Quantum Max Cut on a 3-regular graph with 10 vertices and 15 edges

On 10 qubits, hᵢⱼ = (1 − SWAPᵢⱼ)/2 projects on a singlet. Bound the top eigenvalue λ of Σ hᵢⱼ over the 15 edges 1–2, 1–3, 1–5, 2–3, 2–6, 3–4, 4–5, 4–9, 5–6, 6–7, 7–8, 7–10, 8–9, 8–10, 9–10.

Bounds are rounded outwards (lower ones down, upper ones up). Percentages come from the printed bounds, and the share of λ that the matching achieves is rounded down.

Any state's score bounds λ from below. A maximum cut, {1,4,6,8,10} | {2,3,5,7,9}, misses 2–3, 8–10, and scores 13/2 as a product state. Singlets on the matching 1–5, 2–6, 3–4, 7–10, 8–9 leave 1/4 on the other edges, and score 5 + 10/4 = 7.5.

From above, a star of d edges has Σh ≤ (d+1)/2, so the positive parts of 2⟨h⟩ − 1 form a fractional matching. Its dual, yᵢ + yⱼ ≥ 1 with y = 1/2 on every vertex, gives λ ≤ (15 + 5)/2 = 10.

Squares of Hermitian operators are nonnegative, and expand by h² = h and {hᵢⱼ, hᵢₖ} = (hᵢⱼ + hᵢₖ − hⱼₖ)/2. Images are under the 4 symmetries generated by (8 10) and (2 3)(4 6)(7 9).
  (4 − 3h₁,₅ − (h₄,₅ + h₅,₆))² = 16 − 12h₁,₅ − 5(h₄,₅ + h₅,₆) − 1.5(h₁,₄ + h₁,₆) − 0.5h₄,₆, weight 13
  (3 − 2h₂,₆ − (h₅,₆ + h₆,₇))² = 9 − 6h₂,₆ − 3.5(h₅,₆ + h₆,₇) − (h₂,₅ + h₂,₇) − 0.5h₅,₇, weight 26, 2 images
  (10 − 3h₄,₉ − 6(h₈,₉ + h₉,₁₀))² = 100 − 33h₄,₉ − 57(h₈,₉ + h₉,₁₀) − 9(h₄,₈ + h₄,₁₀) − 18h₈,₁₀, weight 2, 2 images
  (3 − 2(h₁,₂ + h₁,₃ + h₂,₃))² = 9 − 6(h₁,₂ + h₁,₃ + h₂,₃), weight 26
  (3 − 2(h₇,₈ + h₇,₁₀ + h₈,₁₀))² = 9 − 6(h₇,₈ + h₇,₁₀ + h₈,₁₀), weight 7, 2 images
The weighted sum is ≥ 0, with constant 13×16 + 2×26×9 + 2×2×100 + 26×9 + 2×7×9 = 1436. Dropping non-edges, each coefficient of −h should reach 156:
  1–2, 1–3: 26×6 = 156
  1–5: 13×12 = 156
  2–3: 26×6 = 156
  2–6, 3–4: 26×6 = 156
  4–5, 5–6: 13×5 + 26×3.5 = 156
  4–9, 6–7: 26×3.5 + 2×33 = 157
  7–8, 7–10, 8–9, 9–10: 2×57 + 7×6 = 156
  8–10: 2×2×18 + 2×7×6 = 156
So λ ≤ 1436/156 < 9.2052.

Diagonalization certifies 8.69712 ≤ λ ≤ 8.69713. Measured from the lower end, the stars are 15% off and these squares 5.8%. At level k of a hierarchy, a semidefinite program finds the best sum of squares of degree-k polynomials in Paulis or swaps:
  Pauli level 1 (22 moments): λ ≤ 12.0490, 39% off
  swap level 1 (252 moments): λ ≤ 8.7683, 0.82% off
  Pauli level 2 (252 moments, 0.1 s): λ ≤ 8.7163, 0.22% off
  swap level 1 plus products of two edges (749 moments, 0.7 s): λ ≤ 8.69713, <0.001% off

Uncertified ⟨h⟩ at swap level 1 (in brackets, the top eigenstate), for one edge of each symmetry class: 0.58 (0.61) on 1–2, 0.73 (0.71) on 1–5, 0.23 (0.15) on 2–3, 0.80 (0.82) on 2–6, 0.59 (0.59) on 4–5, 0.51 (0.46) on 4–9, 0.70 (0.72) on 7–8, 0.06 (0.00) on 8–10. The relaxation puts 12.011 on the 36 pairs within {1…9}, where a total spin ≥ 1/2 allows (9 − 1)(9 + 3)/8 = 12. That constraint with its symmetry images gives 8.7668, closing 2% of the gap.

Total spin 5 scores 0. For each lower total spin S, the top eigenvalue, and its bound from swap level 1 with ⟨hS²⟩ = S(S+1)⟨h⟩ imposed:
  S = 4, irrep [9,1], dimension 10 − 1 = 9: 2.740; bound 2.805
  S = 3, irrep [8,2], dimension 45 − 10 = 35: 5.115; bound 5.334
  S = 2, irrep [7,3], dimension 120 − 45 = 75: 6.935; bound 7.184
  S = 1, irrep [6,4], dimension 210 − 120 = 90: 8.060; bound 8.339
  S = 0, irrep [5,5], dimension 252 − 210 = 42: 8.697; bound 8.760
Only S = 0 has a bound reaching λ.

By the printed squares alone, the matching achieves 7.5/9.2052 ≥ 81.4% of λ.